C₂¹¹⁺ at a bond length of 0.6, lowest σu state: a lower bound from the local energy, built term by term

An electron moves around two fixed nuclei on the z axis: A, of charge 6, at z = −0.3, and B, of charge 6, at z = 0.3. Its distances are a from A and b from B. E is the lowest level with angular momentum 0 about the z axis that is odd in z. In atomic units, without the constant Coulomb energy between A and B,
  H = −∇²/2 + V, with V = −6/a − 6/b.
A large variational calculation gives E ≈ −25.2148 (computed), and the continuum for this symmetry starts at 0. The task is to prove a lower bound without a basis set.

Use the prolate spheroidal coordinates λ = 5(a + b)/3 and μ = 5(a − b)/3, and let p = λ² − μ², so that λ ≥ 1, −1 ≤ μ ≤ 1 and V = −40λ/p. The lowest state is unique and has no nodes beyond those that its symmetry forces, so it is χ times a function of λ and μ that is even in μ, where χ = z. As ∇²χ = 0, ∇²(χf) = χΔf, where Δf = ∇²f + 2∇χ·∇f/χ. Then
  |∇λ|² = 100(λ² − 1)/(9p), |∇μ|² = 100(1 − μ²)/(9p), ∇λ·∇μ = 0, Δλ = 400λ/(9p) − 200/(9λp), Δμ = 200/(9μp) − 400μ/(9p).

The local energy of φ = χ exp(−S) is
  W = Hφ/φ = V + ΔS/2 − |∇S|²/2.
For any state ψ of this form, integration by parts gives ⟨ψ|H − W|ψ⟩ = ∫|∇ψ − ψ∇φ/φ|²/2 ≥ 0, so E ≥ inf W (Barta's inequality). Here S must be finite inside the region. It may have cusps, but no kink across a surface, which would add a delta function to W. W is concave in the coefficients of S, so optimizing them is a convex problem with one constraint for each configuration, and only a few constraints are active. Adding a multiple of f to S changes W at the rate Δf/2 − ∇S·∇f. It can raise the best bound by at most its coefficient times the sum of these rates, weighted by the active constraints' Lagrange multipliers. Limits are for ε → 0⁺. Where W diverges, the constraint is that its leading coefficient is not negative, and the rates are those of that coefficient. The rates use the printed coefficients. Multipliers and optimized values are only computed. The multipliers add up to 1, apart from those where W diverges, and negligible ones are left out. “Proved” means that W ≥ the bound, with its denominators cleared, was verified rigorously for all configurations by Bernstein subdivision. Proved bounds are rounded down, and the gaps and their percentages come from the bounds and E as printed.

Start with S = αλ, for which
  W = −100α/(9λp) − 50α²(λ² − 1)/(9p) + 40(5α − 9)λ/(9p).
With α = 3.6, E ≥ −72 is proved, which leaves a gap of 47 to the computed E.
At the optimum, the active constraints are:
  (1) λ = 1/ε + 1, μ = 0 (far away, in the midplane): W → −50α²/9, multiplier 1
  (2) λ = 1 + ε, μ = 1 (at B): εW → 50α/9 − 20, multiplier 7.2

Each new term comes from a scan of simple ones, with constants sized from the variational wave function. Every candidate in turn is added, with all the coefficients roughly optimized, and one is picked by how much of the gap it closes, with a penalty for a long Δf. The other candidates shown are sampled afterwards, favouring those that gain, but leaving out any that beat it or nearly tie. Pairs of the candidates shown are tried too, though some may be skipped. A pair is kept only if it looks clearly better than those tried that include the term picked and have no tiny coefficient. The search also tries dropping a term that it added earlier, or changing any constant in it. These tries are reported only when they are adopted.

Round 1. About 13 candidates are tried for a term βf, including these:
  f = μ⁶, Δf = 200(7μ⁴ − 9μ⁶)/(3p).
  f = ln(2 − μ²), Δf = (200(5μ² − 3)/(2 − μ²) + 400(μ⁴ − μ²)/(2 − μ²)²)/(9p).
  f = ln(5 + λ + μ) + ln(5 + λ − μ), Δf = (−200/(λ(5 + λ + μ)) + 200/(μ(5 + λ + μ)) + 400(λ − μ)/(5 + λ + μ) + 100(μ² − λ²)/(5 + λ + μ)² − 200/(λ(5 + λ − μ)) − 200/(μ(5 + λ − μ)) + 400(λ + μ)/(5 + λ − μ) + 100(μ² − λ²)/(5 + λ − μ)²)/(9p).
  f = μ²/(2 + μ²), Δf = (200(3 − 5μ²)/(2 + μ²) + 200(9μ⁴ − 7μ²)/(2 + μ²)² + 800(μ⁴ − μ⁶)/(2 + μ²)³)/(9p).
  f = μ², Δf = 200(3 − 5μ²)/(9p).
With all the coefficients optimized again:
  f | rates at (1), (2) | weighted sum | best β | bound
  μ⁶ | 0, −33 | −240 | −0.21 | −43
  ln(2 − μ²) | 0, 11 | 79 | 0.71 | −38
  ln(5 + λ + μ) + ln(5 + λ − μ) | 0, 2.2 | 16 | 15 | −28
  μ²/(2 + μ²) | 0, −2.5 | −18 | −1.9 | −42
  μ² | 0, −11 | −79 | −0.57 | −35
Keep ln(5 + λ + μ) + ln(5 + λ − μ), so that S = αλ + β(ln(5 + λ + μ) + ln(5 + λ − μ)).
With β = 14.8 and α = −2.2, E ≥ −28.7 is proved, which leaves a gap of 3.5.
At the optimum, the active constraints are:
  (1) λ = 1.34, μ = 1 (on the axis, 0.10 from B): multiplier 0.95
  (2) λ = 1/ε + 1, μ = 1 (far away, on the axis, on the side of B): W → −50α²/9, multiplier 0.05
Constraint (1) lies on μ = 1, where
  W = −100β/(9λ(4 + λ)(λ² − 1)) + 100β/(9(4 + λ)(λ² − 1)) + 200βλ/(9(4 + λ)(λ² − 1)) − 50β/(9(4 + λ)²) − 100β/(9λ(6 + λ)(λ² − 1)) − 100β/(9(6 + λ)(λ² − 1)) + 200βλ/(9(6 + λ)(λ² − 1)) − 50β/(9(6 + λ)²) − 100α/(9λ(λ² − 1)) + 40(5α − 9)λ/(9(λ² − 1)) − 50(α + β/(4 + λ) + β/(6 + λ))²/9.

Round 2. About 11 candidates are tried for a term γf, including these:
  f = μ⁶.
  f = μ².
  f = ln(2 − μ²).
  f = μ⁴, Δf = 400(5μ² − 7μ⁴)/(9p).
  f = μ²/(2 + μ²).
  f = 1/λ, Δf = −200/(9λp).
One more from the sample is left out, because its weighted sum of rates is unreliable.
With all the coefficients optimized again:
  f | rates at (1), (2) | weighted sum | best γ | bound
  μ⁶ | −84, 0 | −80 | −0.026 | −27.5
  μ² | −28, 0 | −27 | −0.21 | −26.4
  ln(2 − μ²) | 28, 0 | 27 | 0.20 | −26.8
  μ⁴ | −56, 0 | −53 | −0.071 | −27.1
  μ²/(2 + μ²) | −6.2, 0 | −5.9 | −0.20 | −27.4
  1/λ | 5.6, 0 | 5.3 | 0.25 | −27.6
Keep μ², so that S = αλ + β(ln(5 + λ + μ) + ln(5 + λ − μ)) + γμ².
With γ = −0.2, β = 9 and α = −0.3, E ≥ −26.49 is proved, which leaves a gap of 1.3.
At the optimum, the active constraints are:
  (1) λ = 1.68, μ = 1 (on the axis, 0.20 from B): multiplier 0.66
  (2) λ = 1, μ = 0.68 (between A and B, 0.096 from B): multiplier 0.34

Round 3. About 10 candidates are tried for a term δf, including these:
  f = μ²/(0.5 + μ²), Δf = 400(3 − 7μ² − 2μ⁴)/(9(1 + 2μ²)³(λ² − μ²)).
  f = ln(0.5 + λ + μ) + ln(0.5 + λ − μ).
  f = μ⁴.
  f = μ⁶.
  f = 1/λ.
  f = ln(1.1 − μ²), Δf = (200(5μ² − 3)/(1.1 − μ²) + 400(μ⁴ − μ²)/(1.1 − μ²)²)/(9p).
  f = ln(1.5 − μ²), Δf = (200(5μ² − 3)/(1.5 − μ²) + 400(μ⁴ − μ²)/(1.5 − μ²)²)/(9p).
With all the coefficients optimized again:
  f | rates at (1), (2) | weighted sum | best δ | bound
  μ²/(0.5 + μ²) | −2.7, 1.2 | −1.4 | −0.021 | −26.40
  ln(0.5 + λ + μ) + ln(0.5 + λ − μ) | −13, 18 | −2.5 | −0.11 | −26.17
  μ⁴ | −24, 42 | −1.6 | no gain (meaning under about 1% of what is left to gain)
  μ⁶ | −37, 44 | −9.5 | −0.0036 | −26.41
  1/λ | 6.0, −21 | −3.2 | −0.38 | −25.52
  ln(1.1 − μ²) | 120, −62 | 58 | 0.0012 | −26.40
  ln(1.5 − μ²) | 24, −32 | 5.0 | 0.0083 | −26.40
Keep 1/λ, so that S = αλ + β(ln(5 + λ + μ) + ln(5 + λ − μ)) + γμ² + δ/λ.
With δ = −0.37, γ = −0.38, β = 2.1 and α = 1.698, E ≥ −25.53 is proved, which leaves a gap of 0.32.
At the optimum, the active constraints are:
  (1) λ = 1.15, μ = 0.81 (0.10 from B): multiplier 0.55
  (2) λ = 1.9, μ = 0.9 (0.30 from B): multiplier 0.45

Round 4. About 9 candidates are tried for a term ηf, including these:
  f = μ²/(2 + μ²).
  f = μ⁴.
  f = ln(2 − μ²).
  f = μ⁶.
  f = ln(0.5 + λ + μ) + ln(0.5 + λ − μ).
With all the coefficients optimized again:
  f | rates at (1), (2) | weighted sum | best η | bound
  μ²/(2 + μ²) | −1.1, −1.0 | −1.1 | −0.19 | −25.35
  μ⁴ | 18, −2.6 | 8.7 | 0.025 | −25.34
  ln(2 − μ²) | −5.6, 1.8 | −2.3 | −0.072 | −25.40
  μ⁶ | 32, −0.22 | 18 | 0.010 | −25.39
  ln(0.5 + λ + μ) + ln(0.5 + λ − μ) | 8.2, −14 | −1.8 | −0.051 | −25.45
Keep μ⁴, so that S = αλ + β(ln(5 + λ + μ) + ln(5 + λ − μ)) + γμ² + δ/λ + ημ⁴.
With η = 0.025, δ = −0.41, γ = −0.428, β = 1.6 and α = 1.8217, E ≥ −25.34 is proved, which leaves a gap of 0.13.
At the optimum, the active constraints are:
  (1) λ = 1.14, μ = 0.7 (0.13 from B): multiplier 0.52
  (2) λ = 2.07, μ = 1 (on the axis, 0.32 from B): multiplier 0.35
  (3) λ = 1.27, μ = 1 (on the axis, 0.081 from B): multiplier 0.13

Round 5. About 6 candidates are tried for a term ζf, including these:
  f = μ²/(0.5 + μ²).
  f = μ⁶.
  f = ln(0.5 + λ + μ) + ln(0.5 + λ − μ).
  f = ln(1.5 − μ²).
  f = ln(1.1 − μ²).
With all the coefficients optimized again:
  f | rates at (1), (2), (3) | weighted sum | best ζ | bound
  μ²/(0.5 + μ²) | −0.094, −1.5, −8.1 | −1.6 | −0.0055 | −25.328
  μ⁶ | 30, −20, −110 | −5.7 | −0.0037 | −25.317
  ln(0.5 + λ + μ) + ln(0.5 + λ − μ) | 2.0, −14, 12 | −2.3 | −0.023 | −25.304
  ln(1.5 − μ²) | −20.3, 13.5, 72.5 | 3.6 | 0.011 | −25.318
  ln(1.1 − μ²) | −41, 68, 360 | 49 | 0.00090 | −25.321
Keep ln(0.5 + λ + μ) + ln(0.5 + λ − μ), so that S = αλ + β(ln(5 + λ + μ) + ln(5 + λ − μ)) + γμ² + δ/λ + ημ⁴ + ζ(ln(0.5 + λ + μ) + ln(0.5 + λ − μ)).
With ζ = −0.024, η = 0.023, δ = −0.41, γ = −0.424, β = 2.06 and α = 1.7076, E ≥ −25.307 is proved, which leaves a gap of 0.092.

In all, S = 1.7076λ + 2.06(ln(5 + λ + μ) + ln(5 + λ − μ)) − 0.424μ² − 0.41/λ + 0.023μ⁴ − 0.024(ln(0.5 + λ + μ) + ln(0.5 + λ − μ))
gives E ≥ −25.307. The gap is 0.20% of the first one, and 0.37% of the binding energy. Optimized, all the terms give −25.304, and leaving out one that was added earlier would give:
  without ln(5 + λ + μ) + ln(5 + λ − μ): −25.81
  without μ²: −26.92
  without 1/λ: −26.15
  without μ⁴: −25.45